Carrying a lower bound's operators from one geometry to the next: 3 electrons in 4 orbitals of the carbon dioxide anion with its O1–C and C–O3 bonds stretched to 2.05 Å

The carbon dioxide anion (CO₂⁻, SMILES O=[C][O-], with its heavy atoms numbered from the left), with its O1–C and C–O3 bonds stretched from 1.25 to 2.05 Å. We keep 3 electrons in 4 delocalized ROHF/6-31G* orbitals of the doublet, named by their main parts, and freeze the other 20. Filled in the mean field: 1 = σ(O1–C–O3). Half filled: 2 = p(C). Empty: 3 = σ*(O1–C) − σ*(C–O3), 4 = σ*(O1–C) + σ*(C–O3).

Let a_p and b_p remove an up and a down electron from orbital p, and E_pq = a_p†a_q + b_p†b_q. Then H = Σ h_pq E_pq + ½ Σ (pq|rs) (E_pq E_rs − δ_qr E_ps) is defined by these rounded integrals, with h_pq = h_qp and (pq|rs) = (qp|rs) = (rs|pq). Any others are set to zero. That can drop small repulsion integrals. With that and the rounding, this H is only a model of the active space. Energies are in millihartree.
h11 = −993, h22 = −981, h33 = −611, h44 = −626, h14 = 171, h23 = 79
(11|11) = 423, (11|22) = 406, (11|33) = 376, (11|44) = 414, (22|22) = 527, (22|33) = 327, (22|44) = 391, (33|33) = 449, (33|44) = 418, (44|44) = 440
(12|12) = 30, (13|13) = 102, (14|14) = 126, (23|23) = 48, (24|24) = 32, (34|34) = 189
(11|14) = −55, (11|23) = −23, (22|14) = −115, (22|23) = −76, (33|14) = 56, (33|23) = 23, (44|14) = −16
(12|13) = 33, (12|24) = 2, (12|34) = 53, (13|24) = 45, (13|34) = 129, (14|23) = 64, (24|34) = 56

E₀ is the lowest energy of this finite-basis H for N↑ = 2 up and N↓ = 1 down electrons. Write u_p = a_p†a_p and d_p = b_p†b_p for the occupations. ⟨H⟩ is linear in the moments, the expectation values of normal-ordered products, which make up the reduced density matrices (RDMs). As H is real, we can take the state to be real, so that a product and its adjoint have the same moment. Minimizing ⟨H⟩ over all values of the moments that meet a chosen set of necessary conditions is a semidefinite program, and gives a lower bound (the variational 2-RDM method, or bootstrap).

The N-representability conditions that we impose are:
- Sum rules: ⟨(N↑ − 2)X⟩ = ⟨(N↓ − 1)X⟩ = 0, where X is 1, a_p†a_q or b_p†b_q.
- Box bounds: a product of occupations has a moment between 0 and 1, and any other moment is within ±0.5.
- ⟨A†A⟩ ≥ 0 for each single operator A that is a product of one or two creators or annihilators.
- The square O†O has ⟨O†O⟩ ≥ 0 for every real combination O of the operators in a chosen basis, so that their moment matrix ⟨A†B⟩ is positive semidefinite. It has a block for each way of changing N↑ and N↓: a†a (with b†b and 1), a†b, b†a, aa, ba, bb, a†a†, a†b†, b†b†, a, b, a† and b†. Complete blocks give the P (pair), Q (hole pair) and G (particle–hole) conditions.

This H is small enough to diagonalize, so we do that first. To make a trial state, we take the main kets of the exact lowest state, and optimize and round their amplitudes. This trial state, which we don't normalize, gives an upper bound. In its kets, pq creates the singlet pair a_p†b_q† + a_q†b_p†, pp creates a_p†b_p†, and a lone p creates a_p†.
ψ = 200|11 2⟩ − 29|33 2⟩ − 26|44 2⟩ + 15|34 1⟩ + 14|22 3⟩ + 13|11 3⟩ + 11|14 2⟩ − 4|14 3⟩ − 3|44 3⟩
Its energy is U ≈ −1805.365, and its correlation energy, counted from its first ket, is 43. The orbitals hold 1.90, 0.99, 0.06 and 0.05 electrons. By the gap we mean U minus the lower bound, and by a gain or loss a rise or fall of the lower bound. We also solve with complete blocks beforehand, and use that bound and E₀ to judge our progress and decide when to stop.

We start with the operators that act only within orbitals {1, 4} or {2, 3}:
Complete blocks: a, b, a†, b†
Block a†a: 1, u1, a1†a4, u2, a2†a3, a3†a2, u3, a4†a1, u4, d1, b1†b4, d2, b2†b3, b3†b2, d3, b4†b1, d4
Block a†b: a1†b1, a1†b4, a2†b2, a2†b3, a3†b2, a3†b3, a4†b1, a4†b4
Block b†a: b1†a1, b1†a4, b2†a2, b2†a3, b3†a2, b3†a3, b4†a1, b4†a4
Block aa: a4a1, a3a2
Block ba: b1a1, b4a1, b2a2, b3a2, b2a3, b3a3, b1a4, b4a4
Block bb: b4b1, b3b2
Block a†a†: a1†a4†, a2†a3†
Block a†b†: a1†b1†, a1†b4†, a2†b2†, a2†b3†, a3†b2†, a3†b3†, a4†b1†, a4†b4†
Block b†b†: b1†b4†, b2†b3†
The bound is then −1866.6.

At each step we look for single operators or small groups that would rule out the current minimizer, and shortlist them, mainly by cheap estimates that use ψ. We try each candidate by solving again, and keep the one that raises the bound most per operator. Those that we show or work through are picked afterwards: the winner, and a sample that favours large gains and violations. Choices are made before rounding, and ties or very near ties are broken arbitrarily. Gains, losses and computed bounds follow from the rounded gaps, so a very small gain or loss shows as zero. Moments, matrix entries, weights and other diagnostics are each rounded from unrounded values, so they can disagree in the last digits, or show as zero when small. Numbers are computed in floating point unless they are called proved. Proved bounds are rounded outwards, and the windows between them come from the printed numbers, as do percentages. By the minimizer we mean the optimal moments, taken near their analytic centre if they aren't unique.

In tables, O combines the new operators, and perhaps some already in the basis, so that its square has a negative average at the minimizer.

Steps 1 to 8, showing only what we keep:
step | gap | add | O | ⟨O†O⟩ | in ψ | gain
1 | 61.2 | b1a3, b4a3, b3a4 | b4a3 + b3a4 + 0.9 b1a3 | −0.54 | 0.013 | 31.3
2 | 29.85 | b1a2 | b4a3 + 0.8 b3a4 + 0.5 b1a2 | −0.18 | 0.11 | 13.74
3 | 16.11 | b3a1 | b3a1 + 0.9 b3a4 + 0.7 b1a3 | −0.095 | 0.0039 | 8.38
4 | 7.73 | b2a4 | b1a3 + b2a4 | −0.057 | 0.0043 | 4.43
5 | 3.30 | b4a2 | b3a1 + 0.8 b4a2 + 0.6 b4a3 | −0.022 | 0.0015 | 1.49
6 | 1.805 | b2a1 | b3a4 + 0.8 b4a3 + 0.7 b2a1 + 0.2 b1a2 | −0.013 | 0.0022 | 0.584
7 | 1.221 | a3a1, a4a2 | a3a1 + 0.9 a4a2 | −0.026 | 0.0007 | 0.354
8 | 0.867 | a4a3 | a3a1 − 0.9 a4a3 + 0.8 a4a2 | −0.012 | <0.0001 | 0.143

With 11 operators added, the gap is 0.724. We stop here, and accept this gap against the 0.148 that complete blocks would leave. We try removing each operator in turn, and drop 30 that add little. We keep these, with a gap of 0.724:
Complete blocks: ba
Block a†a: 1, u1, a1†a4, a2†a3, a3†a2, u3, a4†a1, u4, d1, b1†b4, b2†b3, b3†b2, d3, b4†b1, d4
Block a†b: a1†b1, a1†b4, a2†b2, a2†b3, a3†b2, a3†b3, a4†b1, a4†b4
Block aa: a3a1, a4a2, a4a3
Block bb: b4b1, b3b2
Block a†a†: a1†a4†, a2†a3†
Block a†b†: a1†b1†, a1†b4†, a2†b2†, a2†b3†, a3†b2†, a3†b3†, a4†b1†, a4†b4†

The dual solution is a certificate: it writes ⟨H⟩ as the bound plus nonnegative terms, such as weighted squares. A term's slack is its value in ψ, so the slacks add up to the gap and show where the bound, or ψ, falls short. In a tight certificate, an operator's square can therefore have a large weight only if the operator nearly annihilates ψ. A certificate's split into squares isn't unique, so squares that we quote in different places can come from different splits.

The sum-of-squares certificate for the conditions that we chose, rounded to rational numbers and verified in exact arithmetic, proves E₀ ≥ −1806.090. These are some of its main squares:
weight | operator | slack
473 | b3a3 + 0.39 b4a4 + 0.27 b1a4 + 0.27 b4a1 + … | 0.001
283 | b4a4 + 0.14 b1a1 + 0.11 b3a2 + 0.08 b2a3 + … | 0.02
205 | b1†b4 + 0.44 a1†a4 + 0.35 a2†a3 − 0.49 + … | 0.27
111 | a1†b1† + 0.2 a1†b4† + 0.19 a2†b2† + 0.18 a2†b3† + … | 0.22
Since b1a4 takes an electron from the nearly empty orbital 4, it nearly annihilates ψ, and its square averages to only 0.0032 there.
To see why b4a4 and b1a1 go together, note that b4a4|44 2⟩ = b1a1|11 2⟩. These kets have amplitudes −26 and 200 in ψ, so they cancel in b4a4 + 0.13 b1a1. Its square averages to 0.00004 in ψ, against 0.016 for b4a4 alone.
Since b1†b4 takes an electron from the nearly empty orbital 4, it nearly annihilates ψ, and its square averages to only 0.027 there.

With the trial state, we have proved −1806.090 ≤ E₀ ≤ −1805.365, a window of 0.725, or 1.7% of ψ's correlation energy. Our earlier diagonalization gave E₀ ≈ −1805.389, so the lower bound is off by 0.701 and the upper by 0.024.

The next geometry: 3 electrons in 4 orbitals of the carbon dioxide anion with its O1–C and C–O3 bonds stretched to 2.45 Å. We number each geometry's orbitals to match the last as well as we can, by their names, integrals and mean-field density, and carry each operator over by those numbers. H now has these integrals:
h11 = −876, h22 = −961, h33 = −490, h44 = −577, h14 = 201, h23 = 65
(11|11) = 393, (11|22) = 401, (11|33) = 310, (11|44) = 361, (22|22) = 550, (22|33) = 250, (22|44) = 336, (33|33) = 446, (33|44) = 395, (44|44) = 398
(12|12) = 23, (13|13) = 93, (14|14) = 120, (23|23) = 23, (24|24) = 18, (34|34) = 228
(11|14) = −72, (11|23) = −23, (22|14) = −133, (22|23) = −65, (33|14) = 85, (33|23) = 31, (44|14) = 6, (44|23) = 5
(12|13) = 18, (12|24) = −8, (12|34) = 34, (13|24) = 27, (13|34) = 141, (14|23) = 44, (24|34) = 37

As before, we first diagonalize H, solve with complete blocks, and make a trial state:
ψ = 100|11 2⟩ − 20|44 2⟩ + 14|14 2⟩ − 14|33 2⟩ + 8|12 4⟩ + 6|34 1⟩ + 5|11 3⟩ + 5|22 3⟩ − 2|14 3⟩
Its energy is U ≈ −1584.654, and its correlation energy, counted from its first ket, is 44. The orbitals hold 1.85, 0.99, 0.05 and 0.11 electrons.

With the same 54 operators, the bound is −1585.928 and the gap is 1.274. This is what removing some of them would lose, for the last H and for this one:
operator | loss before | loss now
a4†a1 | 2.97 | 3.27
d3 | 44.0 | 69.0
a4†b4 | 0.498 | 0.119
b2a1 | 0.832 | 0.677
b1a3 | 78.1 | 108.9
b4a3 | 31.2 | 129.9

If a square averages to −v at the minimizer, forcing it up to zero should raise the bound by about kv²/2, where k is its stiffness. A new operator often gains more than that, since it allows other squares too. One extra solve gives the stiffness of every square: 1/k = gᵀ(∇²Φ)⁻¹g, where g is the gradient of that average with respect to the independent moments, and Φ = −μ Σ log det is the interior-point solver's barrier, summed over the blocks and scalar inequalities, at the central path's point with μ = gap/200.

Step 1. The gap is 1.274. We try 14 candidates, and show 8.
Terms with most slack, taking at most one from each block: the square of a1†b1† + 0.58 a2†b2† + 0.23 a2†b3† + 0.18 a4†b4† + … with weight 31 has 0.37; the square of b1†b4 + 0.65 a1†a4 + 0.49 u4 − 0.73 + … with weight 144 has 0.35; the square of a2†a3† + 0.52 a1†a4† with weight 14 has 0.14.
(a) The minimizer has ⟨u1d2⟩ = 0.018 (0.006 in ψ) and ⟨a1†b1†b2a3⟩ = −0.078 (−0.045 in ψ; coefficient 36 in ⟨H⟩, counting every term with this moment). For A = a1†b2, B = a2†b1 and C = a3†b1,
⟨A†A⟩ = ⟨d2⟩ − ⟨u1d2⟩ = 0
⟨A†B⟩ = −⟨a1†b1†b2a2⟩ = −0.001, ⟨B†B⟩ = ⟨d1⟩ − ⟨u2d1⟩ = 0
⟨A†C⟩ = −⟨a1†b1†b2a3⟩ = 0.078, ⟨B†C⟩ = −⟨d1a2†a3⟩ = −0.06, ⟨C†C⟩ = ⟨d1⟩ − ⟨u3d1⟩ = 0.90
So O = A − 0.7B − 0.1C has ⟨O†O⟩ = −0.014, against 0.0006 in ψ.
Adding a1†b2, a2†b1 and a3†b1 would give the enlarged matrix the lowest eigenvalue −0.010, whose eigenvector's square has stiffness 17000, which suggests a gain of 0.85. They gain 0.586, though none of them helps alone.
(b) The minimizer has ⟨d2b1†b4⟩ = 0.0030 (0.0000 in ψ; coefficient −250 in ⟨H⟩), ⟨d1d2⟩ = 0 and ⟨d2d4⟩ = 0. For O = b2b1 + b4b2,
⟨O†O⟩ = ⟨d1d2⟩ + ⟨d2d4⟩ − 2⟨d2b1†b4⟩ = 0.0000 + 0.0000 − 0.0060 = −0.0060, against 0 in ψ.
Adding b2b1 and b4b2 would give eigenvalue −0.0030 and stiffness 24000, so we expect 0.11. They gain 0.137, though neither helps alone.
(c) The minimizer has ⟨a1†a4†a3a2⟩ = −0.010 (−0.004 in ψ; coefficient 14 in ⟨H⟩) and ⟨a1†b1†b2a3⟩ = −0.078 (−0.045 in ψ; coefficient 36 in ⟨H⟩). For A = a2†a4, B = a1†a3 and C = b2†b1,
⟨A†A⟩ = ⟨u4⟩ − ⟨u2u4⟩ = 0.008
⟨A†B⟩ = −⟨a1†a4†a3a2⟩ = 0.010, ⟨B†B⟩ = ⟨u3⟩ − ⟨u1u3⟩ = 0.023
⟨A†C⟩ = ⟨a2†b1†b2a4⟩ = 0.080, ⟨B†C⟩ = ⟨a1†b1†b2a3⟩ = −0.08, ⟨C†C⟩ = ⟨d1⟩ − ⟨d1d2⟩ = 0.90
So O = A − 0.7B − 0.1C has ⟨O†O⟩ = −0.013, against 0.0021 in ψ.
Adding a1†a3, a2†a4 and b2†b1 would give eigenvalue −0.010 and stiffness 2800, so we expect 0.14. They gain 0.119, though none of them helps alone.
Gains from other candidates: a1†b2, a2†b4 and a3†b1 → 0.355; a1†b2 and a3†b1 → 0.290; a2a1 → 0.002; b3b1 and b4b3 → 0.137; a1†a3†, a2†a4† and a3†a4† → 0.001.
We keep a1†b2, a2†b1 and a3†b1. Note that a1†b2|22 3⟩ = a3†b1|11 2⟩. These kets have amplitudes 5 and 100 in ψ, so they cancel in a1†b2 − 0.05 a3†b1. Its square averages to 0.000008 in ψ, against 0.0023 for a1†b2 alone. The new certificate has a3†b1 in the square of a1†b2 − 0.68 a2†b1 − 0.09 a3†b1, with weight 64, and its cross terms with a3†b1 supply 12 of the coefficient 36 of ⟨a1†b1†b2a3⟩ in ⟨H⟩.

With 3 operators added, the gap is 0.688. We stop here, and accept this gap against the 0.126 that complete blocks would leave. We try removing each operator in turn, and drop a1†b4†, a2†b2† and a4†b1†, which add little. The gap is then 0.704.

The sum-of-squares certificate for the conditions that we chose, rounded to rational numbers and verified in exact arithmetic, proves E₀ ≥ −1585.359. These are some of its main squares:
weight | operator | slack
520 | b3a3 + 0.44 b4a4 + 0.27 b4a1 + 0.27 b1a4 + … | 0.01
360 | b3a4 + 0.7 b4a3 + 0.45 b3a1 + 0.38 b1a3 + … | 0.01
190 | b4a4 + 0.2 b1a1 + 0.06 b4a1 − 0.05 b1a4 + … | 0.02
139 | b1†b4 + 0.58 a1†a4 + 0.52 u4 − 0.83 + … | 0.29
Note that b4a4|44 2⟩ = b1a1|11 2⟩. These kets have amplitudes −20 and 100 in ψ, so they cancel in b4a4 + 0.2 b1a1. Its square averages to 0.00009 in ψ, against 0.036 for b4a4 alone.

With the trial state, we have proved −1585.359 ≤ E₀ ≤ −1584.654, a window of 0.705, or 1.6% of ψ's correlation energy. Our earlier diagonalization gave E₀ ≈ −1584.688, so the lower bound is off by 0.671 and the upper by 0.034.

The next geometry: 3 electrons in 4 orbitals of the carbon dioxide anion with its O1–C and C–O3 bonds stretched to 3.00 Å. H now has these integrals:
h11 = −811, h22 = −942, h33 = −381, h44 = −504, h14 = 223, h23 = 44
(11|11) = 380, (11|22) = 401, (11|33) = 250, (11|44) = 307, (22|22) = 557, (22|33) = 189, (22|44) = 278, (33|33) = 444, (33|44) = 384, (44|44) = 370
(12|12) = 21, (13|13) = 77, (14|14) = 113, (23|23) = 8, (24|24) = 10, (34|34) = 261
(11|14) = −88, (11|23) = −18, (22|14) = −141, (22|23) = −41, (33|14) = 99, (33|23) = 22, (44|14) = 28, (44|23) = 7
(12|13) = 8, (12|24) = −11, (12|34) = 19, (13|24) = 13, (13|34) = 140, (14|23) = 24, (24|34) = 21

As before, we first diagonalize H, solve with complete blocks, and make a trial state:
ψ = 200|11 2⟩ − 67|44 2⟩ + 60|14 2⟩ + 45|12 4⟩ − 15|33 2⟩ + 7|34 1⟩ − 4|14 3⟩ + 4|44 3⟩ + 3|11 3⟩
Its energy is U ≈ −1452.634, and its correlation energy, counted from its first ket, is 50. The orbitals hold 1.69, 1.00, 0.01 and 0.30 electrons.

With the same 54 operators, the bound is −1453.634 and the gap is 1.000. This is what removing some of them would lose, for the last H and for this one:
operator | loss before | loss now
u1 | 0.880 | 1.172
a1†a4 | 2.77 | 5.16
d1 | 0.644 | 0.639
b2†b3 | 0.528 | 0.458
a1†b4 | 0.015 | 0.133
b2a2 | 34.2 | 32.0
b3a3 | 523 | 557
a3†b2† | 0.021 | 0.010

Step 1. The gap is 1.000. We try 22 candidates, and show 10.
Terms with most slack: the square of b1†b4 + 0.98 d3 + 0.95 u3 − 1.35 + … with weight 72 has 0.21; the square of a1†a4† + 0.51 a2†a3† with weight 12 has 0.15; the square of a2†b1 − 0.86 a1†b2 + 0.08 a3†b1 with weight 40 has 0.15.
add | lowest eigenvector of the enlarged matrix | eigenvalue −v | eigenvector's square in ψ | k | kv²/2 | gain
a1†a3, a2†a4, b2†b1 | 0.7 a2†a4 − 0.6 a1†a3 − 0.2 b2†b1 | −0.026 | 0.0024 | 1300 | 0.44 | 0.299
a2†a1, a4†a3, b1†b3 | 0.8 b1†b3 + 0.5 a2†a1 + 0.4 a4†a3 | −0.0088 | 0.014 | 3300 | 0.13 | 0.085
a2†a1, b1†b3 | 0.9 b1†b3 + 0.4 a2†a1 | −0.0045 | 0.012 | 4300 | 0.044 | 0.039
a2†a4, b2†b1, b4†b3 | 0.8 a2†a4 − 0.5 b4†b3 − 0.2 b2†b1 | −0.0058 | 0.0019 | 5000 | 0.084 | 0.098
a1†b3 | 0.7 a1†b3 − 0.7 a2†b1 − 0.08 a3†b1 + 0.03 a1†b2 | −0.027 | 0.0005 | 2100 | 0.77 | 0.233
a2†b4 | 0.8 a2†b4 + 0.5 a1†b2 − 0.2 a2†b1 − 0.09 a3†b1 | −0.0074 | 0.0020 | 4800 | 0.13 | 0.234
b3b1, b4b2 | 0.7 b3b1 + 0.7 b4b2 | −0.0044 | 0 | 4100 | 0.040 | 0.077
b3b1, b4b3 | 0.7 b3b1 − 0.7 b4b3 | −0.0032 | 0 | 20000 | 0.10 | 0.139
a1†a2†, a2†a4†, a3†a4† | 0.9 a1†a2† + 0.4 a2†a4† − 0.03 a3†a4† | −0.00076 | 0.00032 | 37000 | 0.011 | 0.018
a4†b1† | 0.9 a1†b1† + 0.4 a2†b3† − 0.3 a4†b1† + 0.2 a4†b4† + … | −0.0024 | 0.010 | 12000 | 0.035 | 0.025
We keep a2†b4. Note that a2†b4|34 1⟩ = a3†b1|11 2⟩ and a2†b4|14 3⟩ = −a3†b1|11 2⟩. In ψ, |34 1⟩, |14 3⟩ and |11 2⟩ have amplitudes 7, −4 and 200, so they cancel in a2†b4 − 0.055 a3†b1. Its square averages to 0.00046 in ψ, against 0.0027 for a2†b4 alone. The new certificate has a2†b4 in the square of a2†b4 + 0.19 a1†b2 − 0.13 a2†b1 − 0.06 a3†b1, with weight 64, and its cross terms with a2†b4 supply 7.8 of the coefficient 48 of ⟨a2†b1†b4a3⟩ in ⟨H⟩.

Step 2. The gap is 0.766. We try 18 candidates, and show 10.
add | eigenvector | −v | in ψ | k | kv²/2 | gain
a1†a3, a2†a4, b2†b1 | 0.7 a2†a4 − 0.6 a1†a3 − 0.2 b2†b1 | −0.021 | 0.0020 | 1100 | 0.24 | 0.220
a2†a4, b2†b1 | a2†a4 − 0.2 b2†b1 | −0.00054 | 0.0019 | 6300 | 0.001 | 0.001
a2†a4, b2†b1, b4†b3 | 0.9 a2†a4 − 0.5 b4†b3 − 0.2 b2†b1 | −0.0045 | 0.0017 | 4600 | 0.047 | 0.048
a1†b3 | 0.7 a1†b3 − 0.7 a2†b1 − 0.2 a2†b4 − 0.06 a3†b1 + … | −0.022 | 0.0002 | 1900 | 0.46 | 0.137
a3†b4 | 0.8 a2†b1 − 0.6 a2†b4 + 0.2 a3†b4 − 0.04 a1†b2 | −0.0037 | 0.0010 | 12000 | 0.082 | 0.156
a4†b3 | 0.8 a2†b4 + 0.5 a4†b3 − 0.07 a1†b2 − 0.04 a3†b1 + … | −0.0049 | 0.00033 | 9700 | 0.12 | 0.123
a2a1 | a4a3 − 0.2 a3a1 + 0.08 a4a2 − 0.04 a2a1 | −0.0014 | 0.00088 | 22000 | 0.022 | 0.030
b3b1, b4b2 | 0.7 b3b1 + 0.7 b4b2 | −0.0048 | 0 | 4300 | 0.050 | 0.089
a1†a2†, a1†a3†, a3†a4† | a1†a2† − 0.1 a1†a3† − 0.05 a3†a4† | −0.0011 | 0.0011 | 11000 | 0.007 | 0.007
a4†b1† | 0.9 a1†b1† − 0.3 a4†b1† + 0.3 a2†b3† + 0.2 a4†b4† + … | −0.0028 | 0.0076 | 13000 | 0.051 | 0.029
We keep a3†b4.

Step 3. The gap is 0.610. We try 16 candidates, and show 10.
Terms with most slack: the square of b1†b4 + 0.82 a1†a4 + 0.82 d3 − 1.12 + … with weight 82 has 0.16; the square of a1†a4† + 0.35 a2†a3† with weight 17 has 0.14.
(a) The minimizer has ⟨a2†b3†b4a4⟩ = 0.007 (0.001 in ψ; coefficient 42 in ⟨H⟩) and ⟨d4⟩ = 0.158 (0.162 in ψ). For A = a2†b4, B = a4†b3 and C = a3†b1,
⟨A†A⟩ = ⟨d4⟩ − ⟨u2d4⟩ = 0.0026
⟨A†B⟩ = −⟨a2†b3†b4a4⟩ = −0.0070, ⟨B†B⟩ = ⟨d3⟩ − ⟨u4d3⟩ = 0.007
⟨A†C⟩ = −⟨a2†b1†b4a3⟩ = 0.040, ⟨B†C⟩ = −⟨a3†b3†b1a4⟩ = 0.01, ⟨C†C⟩ = ⟨d1⟩ − ⟨u3d1⟩ = 0.78
So O = A + 0.6B − 0.06C has ⟨O†O⟩ = −0.0060, against 0.00035 in ψ.
Adding a4†b3 would give eigenvalue −0.0051 and stiffness 11000, so we expect 0.14. It gains 0.150.
(b) The minimizer has ⟨a1†b1†b3a2⟩ = −0.019 (0.001 in ψ; coefficient 16 in ⟨H⟩), ⟨d1⟩ = 0.782 (0.793 in ψ), ⟨d3⟩ = 0.009, ⟨u1d3⟩ = 0.003 and ⟨u2d1⟩ = 0.781. For O = a2†b1 − 0.9 a1†b3,
⟨O†O⟩ = [⟨d1⟩ − ⟨u2d1⟩] + 0.81[⟨d3⟩ − ⟨u1d3⟩] + 1.8⟨a1†b1†b3a2⟩ = 0.001 + 0.005 − 0.034 = −0.028, against 0.0057 in ψ.
Adding a1†b3 would give eigenvalue −0.021 and stiffness 1900, so we expect 0.42. It gains 0.154.
(c) The minimizer has ⟨d4b2†b3⟩ = −0.0060 (0.000 in ψ; coefficient −28 in ⟨H⟩), ⟨d2d4⟩ = 0 and ⟨d3d4⟩ = 0. For O = b4b2 + b4b3,
⟨O†O⟩ = ⟨d2d4⟩ + ⟨d3d4⟩ + 2⟨d4b2†b3⟩ = 0.0000 + 0.0000 − 0.0120 = −0.0120, against 0 in ψ.
Adding b4b2 and b4b3 would give eigenvalue −0.0060 and stiffness 2500, so we expect 0.045. They gain 0.054, though neither helps alone.
Gains from other candidates: a1†a3, a2†a4 and b2†b1 → 0.215; a2†a4 and b2†b1 → 0.003; a2a1 → 0.016; b2b1 and b3b1 → 0.054; b3b1 and b4b2 → 0.104; a2†b2† → 0.008; a4†b1† → 0.030.
We keep a1†b3. Note that a1†b3|33 2⟩ = −a3†b1|11 2⟩. These kets have amplitudes −15 and 200 in ψ, so they cancel in a1†b3 − 0.075 a3†b1. Its square averages to 0.000025 in ψ, against 0.0044 for a1†b3 alone. The new certificate has a1†b3 in the square of a1†b3 + 0.98 a1†b2 − 0.38 a2†b4 − 0.11 a3†b1 + …, with weight 16, and its cross terms with a1†b3 supply −32 of the coefficient −36 of ⟨u1b2†b3⟩ in ⟨H⟩.

With 3 operators added, the gap is 0.456. We stop here, and accept this gap against the 0.055 that complete blocks would leave. We try removing each operator in turn, and drop a3†b2, a4a2, a1†b1†, a2†b3†, a3†b2†, a3†b3† and a4†b4†, which add little. The gap is then 0.460.

The sum-of-squares certificate for the conditions that we chose, rounded to rational numbers and verified in exact arithmetic, proves E₀ ≥ −1453.095. These are some of its main squares:
weight | operator | slack
490 | b3a3 + 0.53 b4a4 + 0.29 b1a4 + 0.29 b4a1 + … | 0.023
93 | b4a4 + 0.31 b1a4 + 0.24 b1a1 + 0.23 b4a1 + … | 0.005
90 | b1†b4 + 0.79 d3 + 0.76 u4 − 1.12 + … | 0.130
24 | d3 + 0.84 u1 + 0.76 d4 − 1.38 + … | 0.068

With the trial state, we have proved −1453.095 ≤ E₀ ≤ −1452.634, a window of 0.461, or 0.92% of ψ's correlation energy. Our earlier diagonalization gave E₀ ≈ −1452.663, so the lower bound is off by 0.432 and the upper by 0.029.

Here is a summary, with the gap that each H has if we give it the final basis, or complete blocks:
O1–C in Å | gap at first | added | dropped | kept | gap then | with the final basis | with complete blocks
2.05 | 61.2 | 11 | 30 | 54 | 0.724 | 0.923 | 0.148
2.45 | 1.274 | 3 | 3 | 54 | 0.704 | 0.585 | 0.126
3 | 1.000 | 3 | 7 | 50 | 0.460 | 0.460 | 0.055